Ising network of five spins with a uniform cavity mode

With Pauli matrices X, Y, Z, and no cut-off on the quanta, whose energy is the unit,
H = h + a†a + gV(a + a†), g = 0.3,
h = X₁ + X₂ + X₃ + X₄ + X₅ + Z₁Z₂ + Z₁Z₄ + Z₂Z₃ + Z₂Z₄ + Z₂Z₅ + Z₃Z₄ + Z₄Z₅,
V = Z₁ + Z₂ + Z₃ + Z₄ + Z₅.
Enclose the lowest energy E.

Bounds are rounded outwards (lower ones down, upper ones up). Gaps come from the printed numbers.

h has the lowest level −6.503. With |A|² = A†A, dropping |a + gV|² leaves h − 0.09V² ≥ −6.706, where
V² = 5 + 2(Z₁Z₂ + Z₁Z₃ + Z₁Z₄ + Z₁Z₅ + Z₂Z₃ + Z₂Z₄ + Z₂Z₅ + Z₃Z₄ + Z₃Z₅ + Z₄Z₅).
The bound ignores the commutators
C = [h, V] = −2i(Y₁ + Y₂ + Y₃ + Y₄ + Y₅),
D = [V, C] = −4(X₁ + X₂ + X₃ + X₄ + X₅),
C†C = 20 + 8(Y₁Y₂ + Y₁Y₃ + Y₁Y₄ + Y₁Y₅ + Y₂Y₃ + Y₂Y₄ + Y₂Y₅ + Y₃Y₄ + Y₃Y₅ + Y₄Y₅).

Eigenstates have ⟨[H, Va]⟩ = ⟨(C − V)a − gV²⟩ = 0. Adding cg times this and its adjoint turns the square into |a + g(1 − c)V − gcC|², and leaves h − g²[(1 + c²)V² − c(1 − c)D + c²C†C]. Its lowest level, a lower bound on E for any c, is at least −6.654 at c = 0.05, −6.622 at 0.1, −6.612 at 0.15, −6.622 at 0.2 and −6.653 at 0.25 (near the best of eleven values tried, 8 ms in all). For c = 0.15 the operator is
h − 0.092025V² + 0.011475D − 0.002025C†C = −0.500625 + 0.9541(X₁ + X₂ + X₃ + X₄ + X₅) − 0.0162(Y₁Y₂ + Y₁Y₃ + Y₁Y₄ + Y₁Y₅ + Y₂Y₃ + Y₂Y₄ + Y₂Y₅ + Y₃Y₄ + Y₃Y₅ + Y₄Y₅) + 0.81595(Z₁Z₂ + Z₁Z₄ + Z₂Z₃ + Z₂Z₄ + Z₂Z₅ + Z₃Z₄ + Z₄Z₅) − 0.18405(Z₁Z₃ + Z₁Z₅ + Z₃Z₅).

The adiabatic bound works with the coordinate q = (a + a†)/2 instead. The zero-point energy of an oscillator of frequency κ gives a†a ≥ (1 − κ²)q² − (1 − κ)/2, and what is left can be minimized at each q. The lowest level of h + 0.6qV is concave in q, so it lies above its chords, and its slope is at most 3 in size. At q = 0, ±0.25, …, ±1.75 it is at least −6.503, −6.552, −6.664, −6.805, −6.964, −7.139, −7.328, −7.531. With κ = 0.65 the worst piece is −6.44 − 0.448q + 0.5775q² − 0.175, at q ≈ 0.388, so E ≥ −6.702. A finer and wider grid gives −6.686 at κ = 0.75, and a coherent state at q = 0 gives E ≤ −6.502.

Ritz gives −6.5716 with 1 quantum, −6.57807 with 2 and −6.5786629 with 4. From below, E ≥ x if every 32×32 pivot Fₙ = h + n − x − (n + 1)g²VFₙ₊₁⁻¹V is positive, where a completed square shows Fₙ ≥ n/2 for large n. With that and Ritz at 20 quanta, E is in [−6.5786659, −6.5786658] (60 ms). Relative to the shift from h's level (≈ 0.0757) the gaps are 168% (square), 44% (commutator) and 142% (adiabatic).

uncertified means | h | V² | D | C†C
lowest level at c = 0 | −6.49 | 2.42 | 13.95 | 28.46
at c = 0.15 | −6.50 | 2.30 | 13.42 | 28.75
Ritz state, with ⟨a†a⟩ ≈ 0.050 | −6.47 | 2.23 | 13.09 | 29.46

As g varies, with the lower bounds on the left:
g | square | commutator (c) | adiabatic (κ) | E | coherent state
0.075 | −6.515 | −6.510 (0.15) | −6.518 (0.97) | [−6.508, −6.507] | −6.502
0.15 | −6.552 | −6.529 (0.15) | −6.555 (0.9) | [−6.521, −6.520] | −6.502
0.225 | −6.614 | −6.563 (0.15) | −6.611 (0.82) | [−6.545, −6.544] | −6.502
0.3 | −6.706 | −6.612 (0.15) | −6.686 (0.75) | [−6.579, −6.578] | −6.502
0.45 | −7.009 | −6.774 (0.15) | −6.881 (0.5) | [−6.694, −6.693] | −6.556
0.6 | −7.598 | −7.107 (0.15) | −7.191 (0.3) | [−6.938, −6.937] | −6.764